Four charged spinless bosons on a sphere around a monopole

Four charged spinless bosons move on a continuous sphere of radius R = 0.2 bohr, pierced evenly by two flux quanta (all Landau levels, no Zeeman term). In units of R and ħ²/mR², and with kinetic momenta π, H = Σ½πᵢ² + ΣV over six pairs, with V = 0.2/r along the chord r. E is the lowest level with L = 0.

Bounds are rounded outwards (lower ones down, upper ones up); a tiny safety margin can shift even round values. Gaps come from the printed numbers.

Shells l = 1, 2, 3, 4, … have energies 0.5, 2.5, 5.5, 9.5, … This symmetry first occurs in the configuration (1)⁴, and has 1, 2, 1, 1, 1, 2, 2, … multiplets at kinetic energies 2, 6, 7, 9, 10, 11, 12, … So r ≤ 2 gives E ≥ 2 + 6 × 0.1 = 2.6.

In Legendre polynomials 1/r = ΣPₖ and r = 4/3 − (4/5)P₁ − (4/21)P₂ − (4/45)P₃ − … By exchange symmetry and angular momentum J, that state and the first of some other symmetries have these numbers of pairs.
pair | J | ⟨1/r⟩ = ⟨P₀⟩ + ⟨P₁⟩ + … | ⟨r⟩ | L = 0 | L = 2 | L = 4 | L = 5
(1)², symmetric | 0 | 1 − 1/2 + 1/10 = 3/5 | 12/7 | 10/3 | 7/3 | 0 | 0
(1)², symmetric | 2 | 1 + 1/4 + 1/100 = 63/50 | 198/175 | 8/3 | 11/3 | 6 | 3
(1)(2), symmetric | 3 | 1 + 7/15 + 3/35 + 1/245 = 1144/735 | 416/441 | 0 | 0 | 0 | 3
For L = 0, first order is 2 + 0.2 × (2.0000 + 3.3600), so E ≤ 3.073. Bazley's V ≥ Π(ΠV⁻¹Π)⁻¹Π, with Π projecting on this configuration, puts 1/⟨r⟩ for ⟨1/r⟩, giving 2 + 0.2 × (1.9444 + 2.3569) ≈ 2.860. The untouched levels start at 6, so E ≥ 2.860.

Projecting V + c on all products under a kinetic cut leaves the others above cut − 6c. For example 1/(V + 3.8) ≈ 0.251 − 0.0109P₁ − 0.00974P₂ − 0.00884P₃ − … Against Rayleigh–Ritz there, relative to the Coulomb shift 1.06:
cut | multiplets | c | lower | upper | gap | time
7 | 3 | 0.6 | 2.996 | 3.066 | 6.6% | 30 ms
12 | 8 | 1.4 | 3.018 | 3.062 | 4.2% | 80 ms
18 | 20 | 2.4 | 3.031 | 3.060 | 2.7% | 0.24 s
26 | 46 | 3.8 | 3.038 | 3.059 | 2.0% | 1.9 s
At the last cut c = 0 would give 3.007. Altogether 3.038 ≤ E ≤ 3.059. In the trial state's main configurations, the projected (and trial) state has weight 0.998 (0.998) in (1)⁴ and 0.001 (0.001) in (1)²(2)², and its pairs average P₁ ≈ −0.173 (−0.174), P₂ ≈ 0.052 (0.051) and P₃ ≈ −0.004 (−0.005).

The same method encloses those other symmetries' lowest levels.
symmetry | first in | first order | lowest level | against E
L = 2 | (1)⁴ | 2 + 0.2 × (1.4000 + 4.6200) ≈ 3.204 | [3.140, 3.170] | 0.081 to 0.132 above
L = 4 | (1)⁴ | 2 + 0.2 × (7.5600) ≈ 3.512 | [3.388, 3.431] | 0.329 to 0.393 above
L = 5 | (1)³(2) | 4 + 0.2 × (3.7800 + 4.6694) ≈ 5.690 | [5.545, 5.602] | 2.486 to 2.564 above